Ten impenetrable particles of unequal masses

Point particles of masses 1, 6, 6, 6, 4, 6, 4, 1, 4 and 6 keep that order in a hard box of length 1. H = −Σ(1/mᵢ)∂ᵢ², and ψ vanishes at every contact, so this is a billiard in a 10-simplex. Bound its ground energy E, in units of π².

Bounds are rounded outwards (lower ones down, upper ones up). Percentages come from the printed bounds.

Equal masses m are free fermions with E = 385/m, and adding mass lowers E, so 385/6 ≤ E ≤ 385.

Let s₀, …, s₁₀ be the gaps. Their product φ is positive, and its local energy Hφ/φ, whose minimum is a lower bound (Barta), is 2/(s₀s₁) + 1/(3s₁s₂) + 1/(3s₂s₃) + 1/(3s₃s₄) + 1/(2s₄s₅) + 1/(3s₅s₆) + 1/(2s₆s₇) + 2/(s₇s₈) + 1/(2s₈s₉) + 1/(3s₉s₁₀). Apply AM–GM with the weights (8, 2, 3, 3, 4, 3, 3, 7, 3, 4)/40. The resulting monomial is least at s = (8, 10, 5, 6, 7, 7, 6, 10, 10, 7, 4)/80, so π²E ≥ 8×40³/(4⁴·5⁵·6¹²·7²⁸·8¹⁶·10³⁰·12⁸·16⁴·18⁹·24⁴)^(1/40), or E ≥ 74.89.

Dropping the kinetic energy of every (k + 1)-th particle turns it into a wall that may stand anywhere. A block between walls costs e/length², and by Hölder the blocks together cost at least (Σ∛e)³. Unequal blocks are triangles and tetrahedra, certified by finite elements. Their e and all cube roots are rounded down.

k | frozen particles | blocks' masses and e | cost
1 | 1, 3, 5, 7, 9 | (6) 1/6; (6) 1/6; (6) 1/6; (1) 1; (6) 1/6 | (0.550 + 0.550 + 0.550 + 1 + 0.550)³ ≥ 32.76
1 | 2, 4, 6, 8, 10 | (1) 1; (6) 1/6; (4) 1/4; (4) 1/4; (4) 1/4 | (1 + 0.550 + 0.629 + 0.629 + 0.629)³ ≥ 40.60
2 | 1, 4, 7, 10 | (6, 6) 5/6; (4, 6) 1.031; (1, 4) 2.812 | (0.941 + 1.010 + 1.411)³ ≥ 38.00
2 | 2, 5, 8 | (1) 1; (6, 6) 5/6; (6, 4) 1.031; (4, 6) 1.031 | (1 + 0.941 + 1.010 + 1.010)³ ≥ 62.14
2 | 3, 6, 9 | (1, 6) 2.475; (6, 4) 1.031; (4, 1) 2.812; (6) 1/6 | (1.352 + 1.010 + 1.411 + 0.550)³ ≥ 80.78
3 | 1, 5, 9 | (6, 6, 6) 7/3; (6, 4, 1) 5.678; (6) 1/6 | (1.326 + 1.784 + 0.550)³ ≥ 49.02
3 | 2, 6, 10 | (1) 1; (6, 6, 4) 2.713; (4, 1, 4) 6.027 | (1 + 1.394 + 1.819)³ ≥ 74.77
3 | 3, 7 | (1, 6) 2.475; (6, 4, 6) 2.662; (1, 4, 6) 5.678 | (1.352 + 1.385 + 1.784)³ ≥ 92.40
3 | 4, 8 | (1, 6, 6) 5.220; (4, 6, 4) 3.132; (4, 6) 1.031 | (1.734 + 1.463 + 1.010)³ ≥ 74.45

Each particle moves in k of its k + 1 rows, so E ≥ 32.76 + 40.60 ≥ 73.36, E ≥ (38.00 + 62.14 + 80.78)/2 ≥ 90.46 and E ≥ (49.02 + 74.77 + 92.40 + 74.45)/3 ≥ 96.88. From above, try Πsᵃ, with a power a for each gap.

gap | adjacent Σ1/m | a | Σ(1/m)/(2a − 1) | mean s
s₀ | 1 | 7/4 | 2/5 | 4.5/42 = 0.107
s₁ | 1 + 1/6 = 7/6 | 7/4 | 7/15 | 4.5/42 = 0.107
s₂ | 1/6 + 1/6 = 1/3 | 5/4 | 2/9 | 3.5/42 = 0.083
s₃ | 1/6 + 1/6 = 1/3 | 5/4 | 2/9 | 3.5/42 = 0.083
s₄ | 1/6 + 1/4 = 5/12 | 5/4 | 5/18 | 3.5/42 = 0.083
s₅ | 1/4 + 1/6 = 5/12 | 5/4 | 5/18 | 3.5/42 = 0.083
s₆ | 1/6 + 1/4 = 5/12 | 5/4 | 5/18 | 3.5/42 = 0.083
s₇ | 1/4 + 1 = 5/4 | 7/4 | 1/2 | 4.5/42 = 0.107
s₈ | 1 + 1/4 = 5/4 | 7/4 | 1/2 | 4.5/42 = 0.107
s₉ | 1/4 + 1/6 = 5/12 | 5/4 | 5/18 | 3.5/42 = 0.083
s₁₀ | 1/6 | 1 | 1/6 | 3/42 = 0.071

With Σ(2a + 1) = 42 and the fourth column's sum, Dirichlet's integral gives π²E ≤ 41×40×(323/90)/4. A polynomial factor improves on it:

degree | terms | E ≤ | excess over 96.88 | time
0 | 1 | 149.1 | 54% | 6 ms
1 | 11 | 145.7 | 50% | 5 ms
2 | 66 | 133.8 | 38% | 10 ms
3 | 286 | 130.3 | 34% | 0.1 s

So 96.88 ≤ E ≤ 130.3, where the lower bound is that of k = 3. The last trial state has the mean gaps (0.107, 0.112, 0.076, 0.076, 0.082, 0.082, 0.083, 0.118, 0.118, 0.083, 0.063).